Weighted clusters for a compass-type model on a six-coordinated trigonal net, K = (−1, −0.3)

Spins 1/2 with Pauli matrices σ = (X, Y, Z) sit on an infinite six-coordinated trigonal net. Its 3D cell has six sites (A1 to A6), and A5(0,−1,0) is A5 shifted by (0,−1,0) cells. Each cell's 18 bonds form two symmetry classes:
class 1, K₁ = −1: x-bonds A1–A2, A1–A3, A2–A3; y-bonds A4–A5, A4–A6, A5–A6 (making triangles)
class 2, K₂ = −0.3: z-bonds A1–A5, A1–A5(0,−1,0), A1–A6(0,−1,1), A1–A6(−1,−1,1), A2–A4(0,−1,1), A2–A4(−1,−1,1), A2–A5(−1,0,0), A2–A5(−1,0,1), A3–A4, A3–A4(0,−1,0), A3–A6(−1,0,0), A3–A6(−1,0,1) (making a connected net)
H = Σ K σᵞᵢσᵞⱼ counts each bond once. Here γ is the bond's own axis. Bound the ground-state energy per site, e.

Bounds are rounded outwards (lower ones down, upper ones up). Gaps and percentages come from the printed numbers.

Let k₁, k₂ be the means of ⟨σᵞσᵞ⟩ over each class. Then e = −k₁ − 0.6 k₂. A symmetry that permutes the bonds' axes permutes X, Y and Z with them, by a rotation that includes time reversal if the permutation is odd. A site's half of its bonds splits by axis into anticommuting sums, with norms (1, 0.6) at A1. Their squares add, so e ≥ −√(1² + 0.6²) ≥ −1.1662.

Any state bounds e from above. These repeat a unit along the given cell vectors, perhaps with commuting or disjoint gates on top, so that interval arithmetic can evaluate them on the infinite lattice.
optimized unit | repeated by | e ≤
six unentangled spins | (1,0,0) (0,1,0) (0,0,1) | −1 + 10⁻⁶
six spins with 18 commuting gates exp(−iθSᶻSᶻ), one a bond, in local axes | (1,0,0) (0,1,0) (0,0,1) | −1.0223
two 12-site clusters | (1,0,0) (1,−1,−1) (0,2,−2) | −1.0075
two 12-site clusters joined by six 4-site gates | (1,1,−1) (1,−1,1) (1,−1,−1) | −1.0159

For Anderson's cluster bound, spread one cell's total couplings, −6 for k₁ and −3.6 for k₂, over the matching terms in a cluster, to make an operator W. Averaged over its symmetry copies, ⟨W⟩ = 6e in the ground state, so e ≥ λ/6 for its lowest eigenvalue λ. The weights can be tuned, and other terms added with weights that cancel over equivalent places, since neither changes that average. These are six of 50 clusters tried with tuned weights, each the best trade-off of bound and simplicity in its size range, except IV, picked as a weaker contrast:
I, A1 with two of its six neighbours and two further sites: A1, A2, A3, A5(−1,0,0), A6(−1,0,1)
II, A1 with four of its six neighbours and two further sites: A1, A2, A3, A5(0,−1,0), A6(0,−1,1), A4(0,−1,0), A4(0,−1,1)
III, A1 with its six neighbours and two further sites: A1, A2, A3, A5, A6(−1,−1,1), A5(0,−1,0), A6(0,−1,1), A4(0,−1,0), A4(0,−1,1)
IV, a class-1 triangle with six of its twelve neighbours: A1, A2, A3, A5, A4(0,−1,0), A5(−1,0,0), A4(0,−1,1), A6(−1,0,1), A6(−1,−1,1)
V, A1 with its six neighbours and four further sites: A1, A2, A3, A5, A6(−1,−1,1), A5(0,−1,0), A6(0,−1,1), A4(0,−1,0), A4(0,−1,1), A4, A4(−1,−1,1)
VI, A1 with its six neighbours and six further sites: A1, A2, A3, A5, A6(−1,−1,1), A5(0,−1,0), A6(0,−1,1), A4(0,−1,0), A4(0,−1,1), A4, A4(−1,−1,1), A6, A5(−1,−1,1)

The table has certified lower bounds on e, with the number of free weights in brackets. The gap is from a row's best bound to the best trial state's energy, relative to that energy's magnitude, 1.0223.
cluster | sites | bonds by class | equal weights | tuned weights | added pair terms | added four-site terms | gap | seconds
I | 5 | 3+2 | −1.1339 | −1.1146 (1) | −1.1146 (4) | none free | 9.0% | <0.1
II | 7 | 5+4 | −1.0793 | −1.0698 (3) | −1.0698 (11) | −1.0678 (19) | 4.5% | 0.2
III | 9 | 5+6 | −1.0915 | −1.0582 (4) | −1.0506 (26) | not run | 2.8% | 0.5
IV | 9 | 3+6 | −1.1146 | none free | −1.1146 (1) | none free | 9.0% | 0.1
V | 11 | 7+8 | −1.0602 | −1.0436 (6) | −1.0386 (41) | not run | 1.6% | 3
VI | 13 | 11+8 | −1.0799 | −1.0395 (8) | −1.0355 (63) | not run | 1.3% | 38
On VI, tuned weights close 70% of the gap from −1.0799 and added pair terms 6.9%. The 7 sites of II beat the 9 of IV by 0.0468.

Number the sites of V from 1 to 11. Each row's terms share its weight evenly.
for | terms | equal weight | mean in a ground state of that W | tuned weight
k₁ | 1–2, 1–3 | −12/7 | 0.874 | −5.9
k₁ | 2–3 | −6/7 | 0.905 | 1.4
k₁ | 4–10, 5–11 | −12/7 | 0.946 | −0.7
k₁ | 6–8, 7–9 | −12/7 | 0.946 | −0.8
k₂ | 1–4, 1–5 | −0.9 | 0.238 | −1.4
k₂ | 1–6, 1–7 | −0.9 | 0.238 | −1.4
k₂ | 2–9, 3–8 | −0.9 | 0.232 | −0.4
k₂ | 2–11, 3–10 | −0.9 | 0.232 | −0.4
Equal weights let k₁ be 0.874 on 1–2 but 0.946 on the equivalent 4–10. Tuning gives these two terms the weights −3.0 and −0.35, and both means become 0.921 in a mixture of the tuned W's lowest states. With these rounded weights, interval Cholesky factorization proves W ≥ −6.2617, so e ≥ −1.0437. The table's −1.0436 comes from a separate certificate, with the weights tuned to seven decimals.

The best lower bound is the table's entry for VI with added pair terms, whose certificate isn't printed. So −1.0355 ≤ e ≤ −1.0223, which is 0.0223 to 0.0355 below the unentangled state's −1. Diagonalizing 12 sites with periods (1,−1,0) (0,1,1) (0,1,−1) gives an uncertified −1.0281.
uncertified mean | optimum of cluster VI | best trial state | difference × coefficient in e
k₁ | 0.9446 | 0.9781 | −0.0335
k₂ | 0.1514 | 0.0737 | 0.0466
The last column adds up to 0.0131, which differs from cluster VI's gap of 0.0132 owing to rounding.

Retuning cluster V, without added terms, at other values of K₂ gives these bounds, beside its uncertified means:
K₂ | e ≥ | k₁ | k₂
−0.9 | −1.9051 | 0.22 | 0.93
−0.7 | −1.5410 | 0.31 | 0.88
−0.5 | −1.2181 | 0.53 | 0.69
−0.1 | −1.0031 | 1.00 | 0.03
0.1 | −1.0031 | 1.00 | −0.03
0.5 | −1.2181 | 0.53 | −0.69
Used as a trial state at another K₂, the original ground state has energy e + (2k₂)(K₂ + 0.3), which can't be below that row's bound. Since e ≤ −1.0223, K₂ = −0.1 gives k₂ ≥ (−1.0031 + 1.0223)/0.4 ≥ 0.048 and K₂ = −0.5 gives k₂ ≤ (−1.2181 + 1.0223)/(−0.4) ≤ 0.490.